Do 4sσ and 5gσ cross in ClC²²⁺?

An electron in ℝ³ has H = −½Δ − 17/r_A − 6/r_B in atomic units, with A and B fixed R apart. In ξ = (r_A+r_B)/R and η = (r_B−r_A)/R, the level 4sσ has axial angular momentum m = 0, 3 nodes in ξ and no node in η, and 5gσ has m = 0, no node in ξ and 4 nodes in η (the names are those of the united atom). Are their energies E(R) ever equal?

Bounds are rounded outwards (lower ones down, upper ones up). The column "apart by at least" and the percentage come from the printed bounds.

4sσ starts from charge 23's 4s as −529/32 + (8993/16)R². At large R, 4sσ becomes A's n = 4 parabolic state with n₁ = 3, n₂ = 0, at −289/32. There it is about −289/32 − 6/R + 108/(17R²).
5gσ starts from charge 23's 5g as −529/50 − 1.246R². 1sσ, 2pσ, 3dσ, 4fσ and 5gσ never cross, so at large R they end at −289/2 (n = 1 on A), −289/8 (n = 2 on A), −18 (n = 1 on B), −289/18 (n = 3 on A) and −289/32 (n = 4 on A), 5gσ with parabolic numbers n₁ = 0, n₂ = 3. There it is about −289/32 − 6/R − 108/(17R²).
These series put 4sσ lower at small R and 5gσ lower at large R.

With E = −2p²/R², 2r_Ar_B(H−E) is the sum of X = −∂(ξ²−1)∂ + p²(ξ²−1) − 23Rξ on ξ > 1 and Y = −∂(1−η²)∂ + p²(1−η²) − 11Rη on |η| < 1. 4sσ pairs X's fourth eigenvalue α with Y's lowest β, and 5gσ the lowest with the fifth. As α + β grows with p and vanishes at the level, a level is above a trial energy exactly when its α + β > 0 there. On Laguerre and Legendre series, X and Y are diagonal plus a sum of squares. Dropping the squares beyond a cut gives exact floors under α and β, and zeroing the coefficients beyond it gives ceilings.
At R = 0.7 and p = 1.7, 4sσ has α ≤ 2 and β ≤ −3, so α + β ≤ −1; 5gσ has α ≥ −21.1 and β ≥ 21.8, so α + β ≥ 0.7. So 4sσ < −2(1.7/0.7)² < 5gσ.
At R = 1.1 and p = 2.75, 4sσ has α ≥ 7 and β ≥ −6, so α + β ≥ 1; 5gσ has α ≤ −25.4 and β ≤ 24.7, so α + β ≤ −0.7. So 5gσ < −2(2.75/1.1)² < 4sσ.
Hence they cross between 0.7 and 1.1. At 1.1, cuts at N Laguerre and L Legendre terms give:
N | L | 5gσ | 4sσ | apart by at least | time
5 | 6 | [−15.1, −12.5] | [−11.9, −11.8] | 0.6 | 5 ms
5 | 8 | [−13.36, −13.21] | [−11.87, −11.86] | 1.34 | 5 ms

Bisecting [0.7, 1.1], with cuts that enclose each level to 1/30 of their difference before rounding:
R | 4sσ | 5gσ | lower | N, L (each the larger of the two levels')
0.9 | [−12.185, −12.182] | [−12.086, −12.082] | 4sσ | 5, 9
1 | [−12.03, −12.01] | [−12.63, −12.61] | 5gσ | 5, 9
0.95 | [−12.11, −12.09] | [−12.35, −12.33] | 5gσ | 5, 9
0.92 | [−12.150, −12.148] | [−12.183, −12.181] | 5gσ | 6, 10
0.91 | [−12.167, −12.166] | [−12.133, −12.131] | 4sσ | 6, 10
0.915 | [−12.15760, −12.15758] | [−12.15671, −12.15670] | 4sσ | 7, 11
0.918 | [−12.153, −12.152] | [−12.172, −12.171] | 5gσ | 6, 10
A crossing lies in [0.915, 0.918], a range of 0.33%. The product RE falls as R grows, by the virial theorem, so the energy there is between 0.918×(−12.153)/0.915 ≥ −12.193 and 0.915×(−12.157)/0.918 ≤ −12.117, using long cuts for 4sσ's floor at 0.918 and its ceiling at 0.915.

There, uncertified, 4sσ has kinetic energy 10.6, ⟨ξ⟩ = 2.27 and ⟨η⟩ = 0.83 in its eigenfunctions of X and Y, and 5gσ has 16.7, 1.79 and −0.12, so the slopes differ by 6.1/0.915 ≈ 6.7. Both have m = 0, yet the non-crossing rule fails, because α is a further conserved quantity: about 4.48 for 4sσ and −23.2 for 5gσ.

Since RE falls, on a stretch [x, y] the difference 4sσ − 5gσ is at least (y × 4sσ's floor at y − x × 5gσ's ceiling at x)/y:
on [2.06, 2.5], (2.06×14.7 − 2.5×10.8)/2.5 ≥ 1.31;
on [1.69, 2.06], (1.69×15.2 − 2.06×11)/2.06 ≥ 1.46;
on [1.34, 1.69], (1.34×14.5 − 1.69×11.3)/1.69 ≥ 0.197;
on [1.19, 1.34], (1.19×13.7 − 1.34×11.6)/1.34 ≥ 0.566;
on [1.1, 1.19], (1.1×13.2 − 1.19×11.8)/1.19 ≥ 0.401.
That excludes a crossing from 1.1 to 2.5.